Raising a lower bound with T1 and T2 operators, a few at a time: one N–O π bond and one N–O σ bond of nitrous acid with its O1–N–O3 angle at 180°

Nitrous acid (HNO₂, SMILES ON=O, with its heavy atoms numbered from the left), with its O1–N–O3 angle set to 180°. Bond lengths in Å: O1–N 1.33; N–O3 1.19. We keep 4 electrons in 4 atom-centred combinations of RHF/cc-pVDZ orbitals, and freeze the other 20. They are 1 = sp(O1→N), 2 = sp(N→O1), 3 = p(N), 4 = p(O3).

Let a_p and b_p remove an up and a down electron from orbital p, and E_pq = a_p†a_q + b_p†b_q. Then H = Σ h_pq E_pq + ½ Σ (pq|rs) (E_pq E_rs − δ_qr E_ps) is defined by these rounded integrals, with h_pq = h_qp and (pq|rs) = (qp|rs) = (rs|pq). Any others are set to zero. That can drop small repulsion integrals. With that and the rounding, this H is only a model of the active space. Energies are in millihartree.
h11 = −1941, h22 = −2282, h33 = −1936, h44 = −1678, h12 = −557, h34 = −141
(11|11) = 999, (11|22) = 571, (11|33) = 436, (11|44) = 241, (22|22) = 959, (22|33) = 718, (22|44) = 343, (33|33) = 733, (33|44) = 390, (44|44) = 795
(12|12) = 16, (13|13) = 4, (14|14) = 2, (23|23) = 82, (24|24) = 2, (34|34) = 7
(11|12) = −5, (11|34) = −24, (22|12) = 21, (22|34) = −23, (33|34) = −8, (44|12) = −3, (44|34) = −3
(13|23) = 2, (14|23) = 2, (23|24) = −9

E₀ is the lowest energy of this finite-basis H for N↑ = 2 up and N↓ = 2 down electrons. Write u_p = a_p†a_p and d_p = b_p†b_p for the occupations. ⟨H⟩ is linear in the moments, the expectation values of normal-ordered products, which make up the reduced density matrices (RDMs). As H is real, we can take the state to be real, so that a product and its adjoint have the same moment. We also average every state over exchanging up and down, so that ⟨d1⟩ = ⟨u1⟩ and so on. Minimizing ⟨H⟩ over all values of the moments that meet a chosen set of necessary conditions is a semidefinite program, and gives a lower bound (the variational 2-RDM method, or bootstrap).

The N-representability conditions that we impose are:
- Sum rules: ⟨(N↑ − 2)X⟩ = ⟨(N↓ − 2)X⟩ = 0, where X is 1, a_p†a_q or b_p†b_q.
- The square O†O has ⟨O†O⟩ ≥ 0 for every real combination O of the operators in a chosen basis, so that their moment matrix ⟨A†B⟩ is positive semidefinite. It has a block for each way of changing N↑ and N↓, up to exchanging them: a†a (with b†b and 1), a†b, aa, ba, a†a†, a†b†, a and a†. Complete blocks give the P (pair), Q (hole pair) and G (particle–hole) conditions.

For a cubic operator O, the three-body terms cancel in the anticommutator {O†, O} = O†O + OO†, which we take as its square. So ⟨{O†, O}⟩ ≥ 0 is one more condition on the same moments (Erdahl). Cubic operators in the basis get blocks of their own, with entries ⟨{A†, B}⟩. The blocks are a†aa (with b†ba) and b†aa, which if complete give the T2 condition, and aaa and baa, which give T1. As in the T2′ condition, block a†aa can also take linear operators L′ and L″, through ⟨(O + L′)†(O + L′) + (O + L″)(O + L″)†⟩ ≥ 0.

This H is small enough to diagonalize, so we do that first. To make a trial state, we take the main kets of the exact lowest state, and optimize and round their amplitudes. This trial state, which we don't normalize, gives an upper bound. In its kets, pq creates the singlet pair a_p†b_q† + a_q†b_p†, and pp creates a_p†b_p†.
ψ = 200|12 34⟩ + 187|12 44⟩ + 167|22 44⟩ + 164|11 34⟩ + 160|22 34⟩ + 146|11 44⟩ + 84|12 33⟩ + 77|11 33⟩ + 64|22 33⟩ + 11|14 23⟩ − 8|33 44⟩
Its energy is U ≈ −6347.206, and its correlation energy, counted from the determinant of its most occupied natural orbitals, is 55. The orbitals hold 0.99, 1.01, 0.76 and 1.24 electrons. By the gap we mean U minus the lower bound, and by a gain or loss a rise or fall of the lower bound. We also use E₀ to judge our progress and decide when to stop.

We start with every linear and quadratic operator in the basis. The bound is then −6349.566.

At each step we look for single operators or small groups that would rule out the current minimizer, and shortlist them, mainly by cheap estimates that use ψ. We try each candidate by solving again, and keep the one that raises the bound most per operator. Those that we show or work through are picked afterwards: the winner, and a sample that favours large gains and violations. Choices are made before rounding, and ties or very near ties are broken arbitrarily. Gains, losses and computed bounds follow from the rounded gaps, so a very small gain or loss shows as zero. Moments, matrix entries, weights and other diagnostics are each rounded from unrounded values, so they can disagree in the last digits, or show as zero when small. Numbers are computed in floating point unless they are called proved. Proved bounds are rounded outwards, and the windows between them come from the printed numbers, as do percentages. By the minimizer we mean the optimal moments, taken near their analytic centre if they aren't unique.

The dual solution is a certificate: it writes ⟨H⟩ as the bound plus nonnegative terms, such as weighted squares. A term's slack is its value in ψ, so the slacks add up to the gap and show where the bound, or ψ, falls short. In a tight certificate, an operator's square can therefore have a large weight only if the operator nearly annihilates ψ. A certificate's split into squares isn't unique, so squares that we quote in different places can come from different splits. If a square averages to −v at the minimizer, forcing it up to zero should raise the bound by about kv²/2, where k is its stiffness. A new operator often gains more than that, since it allows other squares too. One extra solve gives the stiffness of every square: 1/k = gᵀ(∇²Φ)⁻¹g, where g is the gradient of that average with respect to the independent moments, and Φ = −μ Σ log det is the interior-point solver's barrier, summed over the blocks and scalar inequalities, at the central path's point with μ = gap/200.

Step 1. The gap is 2.360. We try 22 candidates, and show 10.
Terms with most slack, taking at most one from each block: the square of a1†a4 + b1†b4 + 0.79 a2†a3 + 0.79 b2†b3 + … with weight 43 has 1.0.
(a) The minimizer has ⟨u3d4⟩ = 0.3221 (0.3207 in ψ) and ⟨a2†b3†b2a3⟩ = −0.016 (−0.010 in ψ; coefficient 164 in ⟨H⟩, counting every term with this moment). For A = b3†a4a3 and B = b2†a4a2,
⟨{A†, A}⟩ = ⟨u3⟩ + ⟨u3u4⟩ − ⟨u3d3⟩ − ⟨u3d4⟩ = 0
⟨{A†, B}⟩ = −⟨a2†b3†b2a3⟩ = 0.016, ⟨{B†, B}⟩ = ⟨u2⟩ + ⟨u2u4⟩ − ⟨u2d2⟩ − ⟨u2d4⟩ = 0.28
So O = A − 0.06B has ⟨{O†, O}⟩ = −0.00091, against 0.00038 in ψ.
Adding b2†a4a2 and b3†a4a3 would give the enlarged matrix the lowest eigenvalue −0.0010, whose eigenvector's square has stiffness 1200000, which suggests a gain of 0.60. They gain 0.623, though neither helps alone.
(b) The minimizer has ⟨u2d3⟩ = 0.1788 (0.1815 in ψ). For A = b3a2a1 and B = b2a3a1,
⟨{A†, A}⟩ = 1 − ⟨u1⟩ − ⟨u2⟩ − ⟨u3⟩ + ⟨u1u2⟩ + ⟨u1d3⟩ + ⟨u2d3⟩ = 0
⟨{A†, B}⟩ = ⟨a2†b3†b2a3⟩ = −0.016, ⟨{B†, B}⟩ = 1 − ⟨u1⟩ − ⟨u2⟩ − ⟨u3⟩ + ⟨u1u3⟩ + ⟨u1d2⟩ + ⟨u2d3⟩ = 0.28
So O = A + 0.06B has ⟨{O†, O}⟩ = −0.00091, against 0.00038 in ψ.
Adding b3a2a1 and b2a3a1 would give eigenvalue −0.0010 and stiffness 1200000, so we expect 0.60. They gain 0.623, though neither helps alone.
Gains from other candidates: b1†a3a1 and b4†a4a3 → 0.399; b1†a4a3 and b3†a4a2 → 0.564; b2†a2a1 and b3†a3a1 → 0.486; b1a2a1 and b3a3a1 → 0.564; b4a2a1 and b1a4a2 → 0.399; b4a3a1 and b1a4a3 → 0.437; b3a4a1 and b1a4a3 → 0.407; b3a4a2 and b2a4a3 → 0.486.
We keep b2†a4a2 and b3†a4a3. The new certificate has b2†a4a2 in the square of b3†a4a3 − 0.05 b2†a4a2, with weight 849, and its cross terms with b2†a4a2 supply 87 of the coefficient 164 of ⟨a2†b3†b2a3⟩ in ⟨H⟩.

Step 2. The gap is 1.737. We try 24 candidates, and show 9.
Terms with most slack: the square of a1†a4 + b1†b4 − 0.94 a3†a2 − 0.94 b3†b2 + … with weight 15 has 0.53; the square of b3†a4a3 − 0.05 b2†a4a2 with weight 849 has 0.24.
(a) The minimizer has ⟨u2d4⟩ = 0.3244 (0.3214 in ψ). For A = b4†a2a1 and B = b2†a3a1,
⟨{A†, A}⟩ = ⟨u4⟩ + ⟨u1u2⟩ − ⟨u1d4⟩ − ⟨u2d4⟩ = −0.00011
⟨{A†, B}⟩ = −⟨a2†b2†b4a3⟩ = −0.0096, ⟨{B†, B}⟩ = ⟨u2⟩ + ⟨u1u3⟩ − ⟨u1d2⟩ − ⟨u2d3⟩ = 0.22
So O = A + 0.04B has ⟨{O†, O}⟩ = −0.00053, against 0.00025 in ψ.
Adding b2†a3a1 and b4†a2a1 would give eigenvalue −0.00093 and stiffness 880000, so we expect 0.38. They gain 0.791, and separately they gain 0.149 and 0.205.
(b) The minimizer has ⟨a1†b2†b1a2⟩ = 0.2957 (0.2940 in ψ; coefficient 32 in ⟨H⟩) and ⟨u2d4⟩ = 0.3244 (0.3214 in ψ). For A = b4†b1a2 and B = b4†b2a1,
⟨{A†, A}⟩ = ⟨u4⟩ − ⟨u1u4⟩ + ⟨u1d2⟩ − ⟨u2d4⟩ = 0.2814
⟨{A†, B}⟩ = ⟨a1†b2†b1a2⟩ = 0.29571, ⟨{B†, B}⟩ = ⟨u4⟩ + ⟨u1d2⟩ − ⟨u1d4⟩ − ⟨u2u4⟩ = 0.3099
So O = A − 0.95B has ⟨{O†, O}⟩ = −0.00076, against 0.00057 in ψ.
Adding b4†b2a1 and b4†b1a2 would give eigenvalue −0.00040 and stiffness 4000000, so we expect 0.32. They gain 0.269, though neither helps alone.
(c) The minimizer has ⟨u1d1⟩ = 0.2006 (0.2026 in ψ). For A = b1a2a1 and B = b3a3a2,
⟨{A†, A}⟩ = 1 − 2⟨u1⟩ − ⟨u2⟩ + ⟨u1u2⟩ + ⟨u1d1⟩ + ⟨u1d2⟩ = 0.00000
⟨{A†, B}⟩ = −⟨a1†b1†b3a3⟩ = 0.0072, ⟨{B†, B}⟩ = 1 − ⟨u2⟩ − 2⟨u3⟩ + ⟨u2u3⟩ + ⟨u2d3⟩ + ⟨u3d3⟩ = 0.17
So O = A − 0.04B has ⟨{O†, O}⟩ = −0.00030, against 0.00020 in ψ.
Adding b1a2a1 and b3a3a2 would give eigenvalue −0.00031 and stiffness 10000000, so we expect 0.48. They gain 0.357, and separately they gain 0.002 and 0.000.
Gains from other candidates: b1†a3a1 → 0.039; b1†a3a1, b1†a4a1 and b2†a3a1 → 0.880; b1†a4a1 → 0.283; b2†a3a1 → 0.149; b4†a2a1 → 0.205; b2a2a1 and b3a3a1 → 0.260.
We keep b2†a3a1 and b4†a2a1.

Step 3. The gap is 0.946. We try 22 candidates, and show 7.
The minimizer has ⟨u3⟩ = 0.3796 (0.3813 in ψ) and ⟨a2†b3†b2a3⟩ = −0.0128 (−0.0104 in ψ; coefficient 164 in ⟨H⟩). For A = b3†a4a3, B = b2†a4a2, C = b2†a3a1 and D = b2†a4a1,
⟨{A†, A}⟩ = ⟨u3⟩ + ⟨u3u4⟩ − ⟨u3d3⟩ − ⟨u3d4⟩ = 0.00071
⟨{A†, B}⟩ = −⟨a2†b3†b2a3⟩ = 0.01281, ⟨{B†, B}⟩ = ⟨u2⟩ + ⟨u2u4⟩ − ⟨u2d2⟩ − ⟨u2d4⟩ = 0.2793
⟨{A†, C}⟩ = ⟨a1†b3†b2a4⟩ = 0.00835, ⟨{B†, C}⟩ = ⟨a1†a3†a4a2⟩ = 0.2270, ⟨{C†, C}⟩ = ⟨u2⟩ + ⟨u1u3⟩ − ⟨u1d2⟩ − ⟨u2d3⟩ = 0.218
⟨{A†, D}⟩ = −⟨a1†b3†b2a3⟩ = 0.0000, ⟨{B†, D}⟩ = ⟨u4a1†a2⟩ − ⟨d2a1†a2⟩ = 0.057, ⟨{C†, D}⟩ = ⟨u1a3†a4⟩ − ⟨d2a3†a4⟩ = −0.002, ⟨{D†, D}⟩ = ⟨u2⟩ + ⟨u1u4⟩ − ⟨u1d2⟩ − ⟨u2d4⟩ = 0.192
So O = A − 0.16B + 0.13C + 0.05D has ⟨{O†, O}⟩ = −0.00029, against 0.00013 in ψ.
Adding b2†a4a1 would give eigenvalue −0.00028 and stiffness 4500000, so we expect 0.18. It gains 0.180.
Other candidates:
add | lowest eigenvector of the enlarged matrix | eigenvalue −v | eigenvector's square in ψ | k | kv²/2 | gain
b1†a3a1, b1†a3a2 | 0.6 b2†a3a1 + 0.5 b1†a3a2 − 0.4 b4†a2a1 + 0.4 b3†a4a3 + … | −0.0011 | 0.00013 | 690000 | 0.42 | 0.383
b1†a3a2 | 0.6 b2†a3a1 + 0.6 b1†a3a2 − 0.5 b4†a2a1 + 0.2 b3†a4a3 + … | −0.00071 | 0.00025 | 670000 | 0.17 | 0.124
b1†a3a2, b2†a4a1 | 0.7 b2†a3a1 + 0.5 b1†a3a2 + 0.4 b3†a4a3 − 0.3 b4†a2a1 + … | −0.0011 | 0.00011 | 810000 | 0.49 | 0.649
b4†a4a3 | 0.7 b4†a4a3 + 0.7 b3†a4a3 − 0.1 b2†a4a2 + 0.09 b2†a3a1 + … | −0.00028 | 0.00016 | 570000 | 0.022 | 0.041
b1a4a2, b3a4a3 | b3a4a3 + 0.03 b1a4a2 | −0.00032 | 0.00018 | 3700000 | 0.19 | 0.169
b2a4a2, b3a4a3 | b3a4a3 + 0.03 b2a4a2 | −0.00030 | 0.00016 | 4300000 | 0.19 | 0.160
We keep b1†a3a2 and b2†a4a1. To see why b1†a3a2 and b2†a3a1 go together, note that (b1†a3a2)†|11 34⟩ = −(b2†a3a1)†|22 34⟩. These kets have amplitudes 164 and 160 in ψ, so they cancel in the adjoint of b1†a3a2 + b2†a3a1. Its square averages to 0.0016 in ψ, against 0.19 for b1†a3a2 alone. The new certificate has b1†a3a2 in the square of b2†a3a1 + 0.87 b1†a3a2 − 0.18 b2†a4a2 − 0.14 b4†a2a1 + …, with weight 626.

Step 4. The gap is 0.297. We try 23 candidates, and show 8.
Slack in each block or other part of the certificate, leaving out any that rounds to zero: a†a 0.156, a†b 0.035, aa 0.005, ba 0.039, a†a† 0.005, a†b† 0.028, b†aa 0.029.
Terms with most slack: the square of u3 + d3 + 0.46 a4†a3 − 0.87 + … with weight 253 has 0.11; the square of b2a2 + 0.99 b1a1 − 0.82 b2a1 − 0.82 b1a2 + … with weight 176 has 0.024.
(a) The minimizer has ⟨u1d3⟩ = 0.2020 (0.2000 in ψ). For A = b1†a4a3 and B = b4†a4a2,
⟨{A†, A}⟩ = ⟨u1⟩ − ⟨u1d3⟩ − ⟨u1d4⟩ + ⟨u3u4⟩ = 0.00004
⟨{A†, B}⟩ = −⟨a1†b2†b3a4⟩ = −0.0065, ⟨{B†, B}⟩ = ⟨u4⟩ + ⟨u2u4⟩ − ⟨u2d4⟩ − ⟨u4d4⟩ = 0.31
So O = A + 0.02B has ⟨{O†, O}⟩ = −0.00010, against 0.00013 in ψ.
Adding b1†a4a3 and b4†a4a2 would give eigenvalue −0.00010 and stiffness 2800000, so we expect 0.014. They gain 0.012, though neither helps alone.
(b) For A = b3a4a3 and B = b1a3a2,
⟨{A†, A}⟩ = 1 − 2⟨u3⟩ − ⟨u4⟩ + ⟨u3u4⟩ + ⟨u3d3⟩ + ⟨u3d4⟩ = 0.00001
⟨{A†, B}⟩ = −⟨a1†b2†b4a3⟩ = −0.0066, ⟨{B†, B}⟩ = 1 − ⟨u1⟩ − ⟨u2⟩ − ⟨u3⟩ + ⟨u1d2⟩ + ⟨u1d3⟩ + ⟨u2u3⟩ = 0.31
So O = A + 0.02B has ⟨{O†, O}⟩ = −0.00013, against 0.00012 in ψ.
Adding b1a3a2 and b3a4a3 would give eigenvalue −0.00013 and stiffness 2900000, so we expect 0.025. They gain 0.023, though neither helps alone.
(c) For A = b3a4a3, B = b2a3a1 and C = b2a3a2,
⟨{A†, A}⟩ = 1 − 2⟨u3⟩ − ⟨u4⟩ + ⟨u3u4⟩ + ⟨u3d3⟩ + ⟨u3d4⟩ = 0.00001
⟨{A†, B}⟩ = −⟨a1†b2†b3a4⟩ = −0.0065, ⟨{B†, B}⟩ = 1 − ⟨u1⟩ − ⟨u2⟩ − ⟨u3⟩ + ⟨u1u3⟩ + ⟨u1d2⟩ + ⟨u2d3⟩ = 0.28
⟨{A†, C}⟩ = −⟨a2†b2†b4a3⟩ = −0.0030, ⟨{B†, C}⟩ = −⟨a1†a2⟩ + ⟨u3a1†a2⟩ + ⟨d2a1†a2⟩ = −0.06, ⟨{C†, C}⟩ = 1 − 2⟨u2⟩ − ⟨u3⟩ + ⟨u2u3⟩ + ⟨u2d2⟩ + ⟨u2d3⟩ = 0.19
So O = A + 0.03B + 0.02C has ⟨{O†, O}⟩ = −0.00024, against 0.000070 in ψ.
Adding b2a3a1, b2a3a2 and b3a4a3 would give eigenvalue −0.00024 and stiffness 2100000, so we expect 0.060. They gain 0.065, though none of them helps alone.
Gains from other candidates: b1†a3a1 → 0.059; b1†a4a3, b3†a3a1 and b3†a4a2 → 0.035; b2†a3a2 → 0.041; b3†a2a1 → 0.090; b1a2a1, b4a3a1 and b4a4a1 → 0.032.
We keep b3†a2a1, which takes two electrons from sp(O1→N) and sp(N→O1) and puts one into p(N).

Step 5. The gap is 0.207. We try 22 candidates, and show 9.
Terms with most slack: the square of u3 + d3 + 0.64 u2 − 1.82 + … with weight 266 has 0.06; the square of b2a2 + 0.99 b1a1 − 0.83 b2a1 − 0.83 b1a2 + … with weight 125 has 0.017.
(a) The minimizer has ⟨a1†b2†b4a3⟩ = 0.0054 (0.0040 in ψ; coefficient 0 in ⟨H⟩). For A = b4†a2a1, B = b3†a4a3, C = b2†a3a2 and D = b2†a4a1,
⟨{A†, A}⟩ = ⟨u4⟩ + ⟨u1u2⟩ − ⟨u1d4⟩ − ⟨u2d4⟩ = 0.000163
⟨{A†, B}⟩ = 0, ⟨{B†, B}⟩ = ⟨u3⟩ + ⟨u3u4⟩ − ⟨u3d3⟩ − ⟨u3d4⟩ = 0.00058
⟨{A†, C}⟩ = ⟨a1†b2†b4a3⟩ = 0.00542, ⟨{B†, C}⟩ = ⟨a2†b3†b2a4⟩ = −0.00275, ⟨{C†, C}⟩ = ⟨u2⟩ + ⟨u2u3⟩ − ⟨u2d2⟩ − ⟨u2d3⟩ = 0.3056
⟨{A†, D}⟩ = −⟨a2†b2†b4a4⟩ = 0.00208, ⟨{B†, D}⟩ = −⟨a1†b3†b2a3⟩ = 0.00029, ⟨{C†, D}⟩ = ⟨a1†a4†a3a2⟩ = 0.2132, ⟨{D†, D}⟩ = ⟨u2⟩ + ⟨u1u4⟩ − ⟨u1d2⟩ − ⟨u2d4⟩ = 0.1934
So O = A − 0.3B − 0.06C + 0.05D has ⟨{O†, O}⟩ = −0.000030, against 0.000057 in ψ.
Adding b2†a3a2 would give eigenvalue −0.000081 and stiffness 4400000, so we expect 0.014. It gains 0.031.
(b) For A = b1a2a1, B = b1a4a3 and C = b4a4a1,
⟨{A†, A}⟩ = 1 − 2⟨u1⟩ − ⟨u2⟩ + ⟨u1u2⟩ + ⟨u1d1⟩ + ⟨u1d2⟩ = 0.000079
⟨{A†, B}⟩ = ⟨a1†a2†a4a3⟩ = 0.00029, ⟨{B†, B}⟩ = 1 − ⟨u1⟩ − ⟨u3⟩ − ⟨u4⟩ + ⟨u1d3⟩ + ⟨u1d4⟩ + ⟨u3u4⟩ = 0.00071
⟨{A†, C}⟩ = ⟨a1†b2†b4a4⟩ = −0.0011, ⟨{B†, C}⟩ = ⟨a1†b3†b1a4⟩ = 0.003, ⟨{C†, C}⟩ = 1 − ⟨u1⟩ − 2⟨u4⟩ + ⟨u1u4⟩ + ⟨u1d4⟩ + ⟨u4d4⟩ = 0.17
So O = A − 0.4B + 0.01C has ⟨{O†, O}⟩ = −0.000068, against 0.000041 in ψ.
Adding b1a2a1, b4a4a1 and b1a4a3 would give eigenvalue −0.000059 and stiffness 11000000, so we expect 0.019. They gain 0.016, though none of them helps alone.
Gains from other candidates: b1†a2a1 and b1†a4a3 → 0.004; b1†a2a1, b1†a4a3 and b4†a3a2 → 0.016; b1†a4a2 → 0.015; b1†a4a3, b3†a3a2 and b4†a3a1 → 0.014; b1†a4a3, b3†a3a2 and b4†a3a2 → 0.007; b4†a4a3 → 0.018; b1a3a1, b2a4a1 and b4a4a3 → 0.001.
We keep b2†a3a2, which takes two electrons from sp(N→O1) and p(N) and puts one into sp(N→O1). The new certificate has b2†a3a2 in the square of b3†a4a3 − 0.87 b4†a2a1 − 0.13 b1†a3a2 − 0.09 b2†a3a1 + 0.06 b2†a3a2 + …, with weight 740, and its cross terms with b2†a3a2 supply 20 of the coefficient 84 of ⟨d2a1†a2⟩ in ⟨H⟩.

Step 6. The gap is 0.176. We try 20 candidates, and show 9.
(a) The minimizer has ⟨a2†b2†b4a4⟩ = −0.0021 (−0.0013 in ψ; coefficient 4 in ⟨H⟩). For A = b4†a2a1, B = b1†a4a2, C = b2†a4a1 and D = b2†a3a2,
⟨{A†, A}⟩ = ⟨u4⟩ + ⟨u1u2⟩ − ⟨u1d4⟩ − ⟨u2d4⟩ = 0.00017
⟨{A†, B}⟩ = ⟨a1†b1†b4a4⟩ = −0.00216, ⟨{B†, B}⟩ = ⟨u1⟩ − ⟨u1d2⟩ − ⟨u1d4⟩ + ⟨u2u4⟩ = 0.21649
⟨{A†, C}⟩ = −⟨a2†b2†b4a4⟩ = 0.00211, ⟨{B†, C}⟩ = −⟨a1†b1†b2a2⟩ = −0.20409, ⟨{C†, C}⟩ = ⟨u2⟩ + ⟨u1u4⟩ − ⟨u1d2⟩ − ⟨u2d4⟩ = 0.19359
⟨{A†, D}⟩ = ⟨a1†b2†b4a3⟩ = 0.00498, ⟨{B†, D}⟩ = −⟨a1†b3†b4a2⟩ = −0.2331, ⟨{C†, D}⟩ = ⟨a1†a4†a3a2⟩ = 0.2134, ⟨{D†, D}⟩ = ⟨u2⟩ + ⟨u2u3⟩ − ⟨u2d2⟩ − ⟨u2d3⟩ = 0.305
So O = A − 0.55B − 0.47C − 0.1D has ⟨{O†, O}⟩ = −0.00023, against 0.000076 in ψ.
Adding b1†a4a2 would give eigenvalue −0.00034 and stiffness 310000, so we expect 0.018. It gains 0.026.
(b) For A = b1a2a1, B = b4a3a1 and C = b4a4a2,
⟨{A†, A}⟩ = 1 − 2⟨u1⟩ − ⟨u2⟩ + ⟨u1u2⟩ + ⟨u1d1⟩ + ⟨u1d2⟩ = 0.00007
⟨{A†, B}⟩ = ⟨a1†b2†b3a4⟩ = 0.00486, ⟨{B†, B}⟩ = 1 − ⟨u1⟩ − ⟨u3⟩ − ⟨u4⟩ + ⟨u1u3⟩ + ⟨u1d4⟩ + ⟨u3d4⟩ = 0.309
⟨{A†, C}⟩ = −⟨a1†b1†b4a4⟩ = 0.00216, ⟨{B†, C}⟩ = ⟨a1†a3†a4a2⟩ = 0.226, ⟨{C†, C}⟩ = 1 − ⟨u2⟩ − 2⟨u4⟩ + ⟨u2u4⟩ + ⟨u2d4⟩ + ⟨u4d4⟩ = 0.191
So O = A − 0.06B + 0.055C has ⟨{O†, O}⟩ = −0.000077, against 0.000076 in ψ.
Adding b1a2a1, b4a3a1 and b4a4a2 would give eigenvalue −0.000085 and stiffness 6800000, so we expect 0.025. They gain 0.018, though none of them helps alone.
Gains from other candidates: b1†a3a1 → 0.017; b1†a3a1 and b4†a4a3 → 0.024; b1†a4a1 → 0.020; b4†a4a3 → 0.007; b1a2a1, b3a4a1 and b4a4a2 → 0.015; b1a2a1 and b1a4a3 → 0.008; b4a2a1, b2a4a1 and b1a4a2 → 0.000.
We keep b1†a4a2, which takes two electrons from sp(N→O1) and p(O3) and puts one into sp(O1→N). Note that b2†a4a1|11 34⟩ = −b1†a4a2|22 34⟩. These kets have amplitudes 164 and 160 in ψ, so they cancel in b2†a4a1 + b1†a4a2. Its square averages to 0.0016 in ψ, against 0.19 for b2†a4a1 alone. The new certificate has b1†a4a2 in the square of b2†a3a1 + 0.92 b1†a3a2 − 0.55 b3†a2a1 − 0.52 b1†a4a2 − 0.4 b2†a4a1 + …, with weight 356.

Step 7. The gap is 0.150. We try 13 candidates, and show 8.
Slack by part: a†a 0.104, a†b 0.004, ba 0.017, a†b† 0.011, b†aa 0.014.
Terms with most slack: the square of d3 + u3 + 0.56 u2 − 1.8 + … with weight 330 has 0.068.
add | eigenvector | −v | in ψ | k | kv²/2 | gain
b1†a3a1 | 0.6 b1†a3a1 + 0.4 b2†a3a2 − 0.4 b1†a4a2 + 0.3 b4†a2a1 + … | −0.000063 | 0.0000060 | 470000 | 0.001 | 0.013
b1†a4a1 | 0.6 b2†a4a2 + 0.5 b1†a4a1 − 0.4 b2†a3a1 − 0.3 b1†a3a2 + … | −0.000058 | 0.0000049 | 710000 | 0.001 | 0.017
b1†a4a3, b4†a3a1, b4†a4a2 | b1†a4a3 + 0.05 b4†a4a2 − 0.05 b4†a3a1 | −0.000056 | 0.000059 | 8300000 | 0.013 | 0.009
b1†a4a3, b4†a3a2, b4†a4a2 | b1†a4a3 + 0.019 b4†a4a2 + 0.016 b4†a3a2 | −0.000036 | 0.000068 | 11000000 | 0.007 | 0.005
b4†a4a3 | 0.6 b4†a4a3 − 0.5 b2†a3a1 − 0.5 b1†a3a2 + 0.1 b1†a4a2 + … | −0.000047 | 0.0000030 | 140000 | <0.001 | 0.004
b1a2a1, b4a3a1, b4a4a1 | b1a2a1 − 0.019 b4a3a1 + 0.016 b4a4a1 | −0.000036 | 0.000068 | 11000000 | 0.007 | 0.005
b1a2a1, b4a3a1, b4a4a2 | b1a2a1 − 0.05 b4a3a1 + 0.05 b4a4a2 | −0.000056 | 0.000059 | 8300000 | 0.013 | 0.009
b1a2a1, b1a4a3 | 0.9 b1a2a1 − 0.3 b1a4a3 | −0.000029 | 0.000071 | 12000000 | 0.005 | 0.005
We keep b1†a4a1, which takes two electrons from sp(O1→N) and p(O3) and puts one into sp(O1→N). Note that b2†a4a2|12 34⟩ = −b1†a4a1|12 34⟩ and b2†a4a2|14 23⟩ = b1†a4a1|12 34⟩. In ψ, |12 34⟩ and |14 23⟩ have amplitudes 200 and 11, so they cancel in b2†a4a2 + 0.94 b1†a4a1. Its square averages to 0.0004 in ψ, against 0.28 for b2†a4a2 alone. The new certificate has b1†a4a1 in the square of b2†a4a2 + 0.88 b1†a4a1 − 0.24 b2†a3a1 − 0.14 b1†a3a2 + …, with weight 443.

With 10 operators added, the bound is −6347.339 and the gap is 0.133. We stop here, because little is left to gain in this way.

To judge what completing one block would gain, we can add up kv²/2 over the negative eigenvectors that it would have at the last minimizer:
block | lowest eigenvalue | Σ kv²/2 | gain
a†aa | −0.00032 | 0.29 | 0.116
b†aa | −0.00017 | 0.034 | 0.083
aaa | 0 | 0 | 0.000
baa | −0.00017 | 0.034 | 0.083
Completing every cubic block would leave a gap of 0.017.

The sum-of-squares certificate for the conditions that we chose, rounded to rational numbers and verified in exact arithmetic, proves E₀ ≥ −6347.340. These are some of its main squares:
weight | operator | slack
356 | u3 + 0.84 d3 + 0.58 a4†a3 − 1.63 + … | 0.063
344 | b1a1 + 0.8 b2a2 − 0.75 b2a1 − 0.75 b1a2 + … | 0.012
310 | a1†b1† + 0.93 a2†b2† + 0.8 a1†b2† + 0.8 a2†b1† + … | 0.012
1021 | b3†a4a3 − 0.1 b2†a4a2 + 0.05 b2†a3a1 − 0.03 b1†a3a2 + … | 0.0002
544 | b1†a4a2 + 0.86 b2†a4a1 − 0.41 b1†a3a2 − 0.38 b2†a3a1 + … | 0.005
446 | b2†a4a2 + 0.88 b1†a4a1 − 0.23 b2†a3a1 − 0.13 b1†a3a2 + … | 0.0002
The operator a1†b1† + a2†b1† puts an electron into the bonding combination of sp(O1→N) and sp(N→O1), φ1 + φ2 (where φ_p is orbital p), which already holds 0.99 up electrons. So its square averages to only 0.0084 in ψ, against 0.21 for a1†b1† alone.

With the trial state, we have proved −6347.340 ≤ E₀ ≤ −6347.206, a window of 0.134, or 0.24% of ψ's correlation energy. Our earlier diagonalization gave E₀ ≈ −6347.222, so the lower bound is off by 0.118 and the upper by 0.016.